Five particles on a line with contact forces, of masses 1, 1, 2, 2 and ∞

In the 1D continuum (ħ = 1), five particles with masses 1, 1, 2, 2 and ∞ have
H = p₁²/2 + p₂²/2 + p₃²/4 + p₄²/4 + δ(x₁₂) − 6δ(x₁₃) − 6δ(x₁₄) − 4δ(x₁₅) − 6δ(x₂₃) − 6δ(x₂₄) − 4δ(x₂₅) − δ(x₃₄) − 2δ(x₃₅) − 2δ(x₄₅).
E is the bottom of the spectrum, with particle 5 fixed, with no exchange symmetry imposed. Here xᵢⱼ = xᵢ − xⱼ.

Final and intermediate bounds are rounded outwards (lower ones down, upper ones up). Percentage gaps come from the printed bounds.

1. Pairs. If the momentum k is conjugate to a separation x, the lowest level of ak² − gδ(x) is −g²/(4a). A sum of such terms is at least the sum of their minima, and repulsions can be dropped. If each particle splits its kinetic energy equally among its attractive pairs, they get a = 11/48, 11/48, 1/6, 11/48, 11/48, 1/6, 1/8, 1/16, 1/16, and E ≥ −(4·36/(11/48) + 2·16/(1/6) + 1/(1/8) + 2·4/(1/16))/4 = −2630/11 ≥ −239.1.

2. Local energy. The kinks of ψ = exp(−(1/2)(−|x₁₂| + 8|x₁₃| + 8|x₁₄| + 8|x₁₅| + 8|x₂₃| + 8|x₂₄| + 8|x₂₅| + 2|x₃₄| + 8|x₃₅| + 8|x₄₅|)) cancel every δ. With the particles in a given order, ψ decays along each gap at a rate that sums the coefficients across it. Let Q = Σ (change of rate at a particle)²/(its mass). With rates in units of 1/2, Hψ/ψ = −(1/8)Q. Up to symmetry, with relative multiplicities marked ×, the orders are
12345 (×2): rates 23, 48, 42, 32; Q = 23² + 25² + 6²/2 + 10²/2 = 1222
12354 (×2): rates 23, 48, 42, 26; Q = 23² + 25² + 6²/2 + 26²/2 = 1510
12534 (×2): rates 23, 48, 48, 26; Q = 23² + 25² + 22²/2 + 26²/2 = 1734
13245 (×2): rates 23, 33, 42, 32; Q = 23² + 10²/2 + 9² + 10²/2 = 710
13254 (×2): rates 23, 33, 42, 26; Q = 23² + 10²/2 + 9² + 26²/2 = 998
13425 (×2): rates 23, 33, 39, 32; Q = 23² + 10²/2 + 6²/2 + 7² = 646
13452 (×2): rates 23, 33, 39, 23; Q = 23² + 10²/2 + 6²/2 + 23² = 1126
13524 (×2): rates 23, 33, 33, 26; Q = 23² + 10²/2 + 7² + 26²/2 = 966
13542: rates 23, 33, 33, 23; Q = 23² + 10²/2 + 10²/2 + 23² = 1158
15234 (×2): rates 23, 39, 48, 26; Q = 23² + 9² + 22²/2 + 26²/2 = 1190
15324 (×2): rates 23, 39, 33, 26; Q = 23² + 6²/2 + 7² + 26²/2 = 934
31245 (×2): rates 26, 33, 42, 32; Q = 26²/2 + 7² + 9² + 10²/2 = 518
31254 (×2): rates 26, 33, 42, 26; Q = 26²/2 + 7² + 9² + 26²/2 = 806
31425 (×2): rates 26, 33, 39, 32; Q = 26²/2 + 7² + 6²/2 + 7² = 454
31524: rates 26, 33, 33, 26; Q = 26²/2 + 7² + 7² + 26²/2 = 774
34125 (×2): rates 26, 48, 39, 32; Q = 26²/2 + 22²/2 + 9² + 7² = 710
By Barta's inequality the worst order, 12534, gives E ≥ −(1/8)·1734 = −867/4 ≥ −216.8.

3. The same ψ as a trial state. An order's weight is its relative multiplicity (1 unless marked) over the product of its rates:
Σ weights = 2/1483776 + 2/1205568 + 2/1377792 + 2/1020096 + 2/828828 + 2/947232 + 2/680823 + 2/651222 + 1/576081 + 2/1119456 + 2/769626 + 2/1153152 + 2/936936 + 2/1070784 + 1/736164 + 2/1557504 ≤ 0.000031453,
Σ weights·Q = 2444/1483776 + 3020/1205568 + 3468/1377792 + 1420/1020096 + 1996/828828 + 1292/947232 + 2252/680823 + 1932/651222 + 1158/576081 + 2380/1119456 + 1868/769626 + 1036/1153152 + 1612/936936 + 908/1070784 + 774/736164 + 1420/1557504 ≥ 0.030101,
so E ≤ −(1/8)·0.030101/0.000031453 ≤ −119.6.

Result: −216.8 ≤ E ≤ −119.6. Relative to the trial state's total binding, 119.6, the gaps are 99.9% (equal shares) and 81.3% (local energy). Orders equivalent to 12534 hold 4.6% of ψ², and those equivalent to 13524, with the largest weight, hold 9.8%.

The same argument bounds each pair of fragments. Their largest Q (0 for one without attraction) add up to one of these values, each shown for one split:
2345 and 1: 24² + 14²/2 + 18²/2 = 836
1245 and 3: 15² + 17² + 24²/2 = 802
1234 and 5: 15² + 17² + 14²/2 + 18²/2 = 774
345 and 12: 10²/2 + 10²/2 = 100
245 and 13: 16² + 16²/2 + 8² + 8²/2 = 480
234 and 15: 16² + 6²/2 + 10²/2 + 8² = 388
125 and 34: 7² + 9² + 2²/2 + 2²/2 = 134
124 and 35: 7² + 9² + 16²/2 + 8²/2 = 290
So the break-up threshold is at least −(1/8)·836 = −104.5, and the cluster is bound by at least 15.1.

Second case. Five particles with masses 1, 1, 2, 2 and ∞ have
H = p₁²/2 + p₂²/2 + p₃²/4 + p₄²/4 + δ(x₁₂) − δ(x₁₃) − δ(x₁₄) − 3δ(x₁₅) − δ(x₂₃) − δ(x₂₄) − 3δ(x₂₅) − 2δ(x₃₄).

1. Pairs. If each particle splits its kinetic energy equally among its attractive pairs, they get a = 1/4, 1/4, 1/6, 1/4, 1/4, 1/6, 1/6, and E ≥ −(4/(1/4) + 2·9/(1/6) + 4/(1/6))/4 = −37.

2. Local energy. The kinks of ψ = exp(−(1/6)(−3|x₁₂| + 4|x₁₃| + 4|x₁₄| + 18|x₁₅| + 4|x₂₃| + 4|x₂₄| + 18|x₂₅| + 12|x₃₄|)) cancel every δ. With rates in units of 1/6, Hψ/ψ = −(1/72)Q. Up to symmetry, with relative multiplicities marked ×, the orders are
12345 (×2): rates 23, 52, 56, 36; Q = 23² + 29² + 4²/2 + 20²/2 = 1578
12354 (×2): rates 23, 52, 56, 20; Q = 23² + 29² + 4²/2 + 20²/2 = 1578
12534 (×2): rates 23, 52, 16, 20; Q = 23² + 29² + 4²/2 + 20²/2 = 1578
13245 (×2): rates 23, 35, 56, 36; Q = 23² + 12²/2 + 21² + 20²/2 = 1242
13254 (×2): rates 23, 35, 56, 20; Q = 23² + 12²/2 + 21² + 20²/2 = 1242
13425 (×2): rates 23, 35, 23, 36; Q = 23² + 12²/2 + 12²/2 + 13² = 842
13452 (×2): rates 23, 35, 23, 23; Q = 23² + 12²/2 + 12²/2 + 23² = 1202
13524 (×2): rates 23, 35, 35, 20; Q = 23² + 12²/2 + 15² + 20²/2 = 1026
13542: rates 23, 35, 35, 23; Q = 23² + 12²/2 + 12²/2 + 23² = 1202
15234 (×2): rates 23, 23, 16, 20; Q = 23² + 7² + 4²/2 + 20²/2 = 786
15324 (×2): rates 23, 23, 35, 20; Q = 23² + 12²/2 + 15² + 20²/2 = 1026
31245 (×2): rates 20, 35, 56, 36; Q = 20²/2 + 15² + 21² + 20²/2 = 1066
31254 (×2): rates 20, 35, 56, 20; Q = 20²/2 + 15² + 21² + 20²/2 = 1066
31425 (×2): rates 20, 35, 23, 36; Q = 20²/2 + 15² + 12²/2 + 13² = 666
31524: rates 20, 35, 35, 20; Q = 20²/2 + 15² + 15² + 20²/2 = 850
34125 (×2): rates 20, 16, 23, 36; Q = 20²/2 + 4²/2 + 7² + 13² = 426
By Barta's inequality a worst order, 12345, gives E ≥ −(1/72)·1578 = −263/12 ≥ −21.92.

3. The same ψ as a trial state.
Σ weights = 2/2411136 + 2/1339520 + 2/382720 + 2/1622880 + 2/901600 + 2/666540 + 2/425845 + 2/563500 + 1/648025 + 2/169280 + 2/370300 + 2/1411200 + 2/784000 + 2/579600 + 1/490000 + 2/264960 ≤ 0.000058013,
Σ weights·Q = 3156/2411136 + 3156/1339520 + 3156/382720 + 2484/1622880 + 2484/901600 + 1684/666540 + 2404/425845 + 2052/563500 + 1202/648025 + 1572/169280 + 2052/370300 + 2132/1411200 + 2132/784000 + 1332/579600 + 850/490000 + 852/264960 ≥ 0.056171,
so E ≤ −(1/72)·0.056171/0.000058013 ≤ −13.44.

Result: −21.92 ≤ E ≤ −13.44. Relative to the trial state's total binding, 13.44, the gaps are 175% (equal shares) and 63.1% (local energy). Orders equivalent to 12345 hold 1.4% of ψ², and those equivalent to 15234, with the largest weight, hold 20.4%.

The same argument bounds each pair of fragments. Their largest Q (0 for one without attraction) add up to one of these values, each shown for one split:
2345 and 1: 26² + 8²/2 + 16²/2 = 836
1245 and 3: 19² + 25² + 8²/2 = 1018
1234 and 5: 20²/2 + 3² + 3² + 20²/2 = 418
345 and 12: 12²/2 + 12²/2 = 144
245 and 13: 22² + 4²/2 + 4² + 4²/2 = 516
234 and 15: 16²/2 + 16²/2 + 18² = 580
125 and 34: 15² + 21² + 12²/2 + 12²/2 = 810
124 and 35: 1² + 7² + 8²/2 = 82
So the break-up threshold is at least −(1/72)·1018 ≥ −14.14, which is too low for −13.44 to prove binding.